Is Seidl's plan optimal for three particles with a Gaussian repulsion?

On a continuous line, the unit cells from x = 0 to 13 have constant densities ρ = A 0.05, B 0.1, C 0.15, D 0.25, E 0.35, F 0.4, G 0.45, H 0.4, J 0.35, K 0.25, L 0.15, M 0.05, P 0.05. Pairs at distance d repel with w = exp(−d²/25). V is the least mean repulsion of any plan, a joint distribution of the 3 positions with density ρ.

Bounds on V are rounded outwards (lower ones down, upper ones up), and percentages come from the printed numbers. Numbers after “at least” are rounded down, and those after “within” up, as is the constant κ.

With ∫xρ = 19.25 and ∫x²ρ = 144.000, the mean d² of a pair is at most (144.000 − 370.563/3) ≈ 20.48, which would need a fixed centre of mass. As w is falling and convex in d², V ≥ 1.322.

The running totals of ρ are 0.05, 0.15, 0.3, 0.55, 0.9, 1.3, 1.75, 2.15, 2.5, 2.75, 2.9, 2.95, 3. Seidl's plan puts particles where they reach t, t + 1 and t + 2, for t uniform in (0, 1), moving linearly through
t | positions | repulsion, at the unrounded positions
0 | 0, 5.25, 7.63 | 1.228
0.05 | 1, 5.38, 7.75 | 1.425
0.15 | 2, 5.63, 8 | 1.626
0.3 | 3, 6, 8.43 | 1.795
0.5 | 3.8, 6.44, 9 | 1.865
0.55 | 4, 6.56, 9.2 | 1.865
0.75 | 4.57, 7, 10 | 1.795
0.9 | 5, 7.38, 11 | 1.626
0.95 | 5.13, 7.5, 12 | 1.394
1 | 5.25, 7.63, 13 | 1.203
Integrating over t gives V ≤ 1.696882. The plan would be optimal if w were convex in d, but w is concave below d ≈ 3.54. The tangent at d = 5.61 stays under w down to 0, and using it on that stretch makes w convex and gives V ≥ 1.529218. The two differ because neighbours come within 2.38.

A plan on cell centres becomes a continuous one, with the same distances, when all particles slide together across their cells. This one gives V ≤ 1.665:
probability | cells | d | repulsion, rounded
0.05 | AGH | 6, 7, 1 | 0.237 + 0.141 + 0.961 = 1.339
0.1 | BHH | 6, 6, 0 | 0.237 + 0.237 + 1.000 = 1.474
0.15 | CGJ | 4, 6, 2 | 0.527 + 0.237 + 0.852 = 1.616
0.05 | DGJ | 3, 5, 2 | 0.698 + 0.368 + 0.852 = 1.918
0.05 | DGK | 3, 6, 3 | 0.698 + 0.237 + 0.698 = 1.633
0.15 | DHJ | 4, 5, 1 | 0.527 + 0.368 + 0.961 = 1.856
0.2 | EFK | 1, 5, 4 | 0.961 + 0.368 + 0.527 = 1.856
0.15 | EGL | 2, 6, 4 | 0.852 + 0.237 + 0.527 = 1.616
0.05 | FFM | 0, 6, 6 | 1.000 + 0.237 + 0.237 = 1.474
0.05 | FFP | 0, 7, 7 | 1.000 + 0.141 + 0.141 = 1.282

For a lower bound, take any plan and round each coordinate up or down at random, independently and without bias, to a mesh of spacing h. That adds a variance of h²/6 on average, so if w″ ≤ κ the repulsion rises by at most κh²/6 for each pair, or κh²/2 in all. Here w″ peaks at d² = 37.5, and κ = 0.0358 suffices. Whatever the plan, each cell's weight goes equally to its ends, giving node occupations m. So for any potential u on the nodes, the rounded plan costs at least the mesh bound, Σmu + min(repulsion − Σu), minimized over all their configurations. For h = 1, with an optimal u rounded:
x = 0, 1, 2, 3, 4, 5, 6, 7, 8, 9, 10, 11, 12, 13: m = 0.025, 0.075, 0.125, 0.2, 0.3, 0.375, 0.425, 0.425, 0.375, 0.3, 0.2, 0.1, 0.05, 0.025; u = 0, 0.177, 0.404, 0.694, 0.996, 1.231, 1.346, 1.346, 1.226, 0.986, 0.685, 0.399, 0.172, 0
Rounded down, Σmu is 3.0481 and the minimum is −1.4113, with particles at 5, 5 and 10.

Finer meshes, with upper bounds from sliding plans across cells of side h (the best of which stands for V in gap/V), give
h | nodes | mesh bound | κh²/2, rounded up | V ≥ | V ≤ | gap/V | time
1 | 14 | 1.636 | 0.018 | 1.618 | 1.665 | 2.8% | 0.01 s
1/2 | 27 | 1.6465 | 0.0045 | 1.6420 | 1.6530 | 0.67% | 0.01 s
1/4 | 53 | 1.64872 | 0.00112 | 1.64760 | 1.65034 | 0.17% | 0.03 s
1/8 | 105 | 1.64935 | 0.00028 | 1.64907 | 1.64977 | 0.042% | 0.1 s
1/16 | 209 | 1.649503 | 0.000070 | 1.649433 | 1.649603 | 0.010% | 1 s
1/32 | 417 | 1.649540 | 0.000018 | 1.649522 | 1.649567 | 0.0027% | 8 s

In the finest mesh plan, particles can coincide, and the centre of mass has variance 0.45, against 1.1 in Seidl's. A particle's mean distance to its nearest neighbour, by its cell, is (uncertified)
cell | A | B | C | D | E | F | G | H | J | K | L | M | P
Seidl's plan | 4.81 | 4.00 | 3.31 | 2.78 | 2.45 | 2.39 | 2.50 | 2.39 | 2.45 | 2.78 | 3.31 | 4.06 | 4.94
mesh plan | 5.95 | 5.62 | 4.85 | 3.24 | 1.44 | 0.77 | 1.82 | 0.69 | 1.60 | 3.50 | 5.04 | 5.60 | 6.09

The best of these bounds are 1.649522 ≤ V ≤ 1.649567, so Seidl's plan is too high by at least 2.8%. Changing the range in w = exp(−d²/s), and taking the better of the mesh h = 1/16 and the bounds from Seidl's plan:
s | V ≥ | V ≤ | Seidl's plan | which is
2.25 | 0.08851 | 0.08852 | 0.08852 | optimal, as the tangent at d = 1.69 leaves w unchanged at all its distances
9 | 0.85620 | 0.85639 | 0.85639 | within 0.023%, but not proved optimal
64 | 2.2827 | 2.2829 | 2.3407 | too high by at least 2.5%
225 | 2.7537 | 2.7538 | 2.7845 | too high by at least 1.1%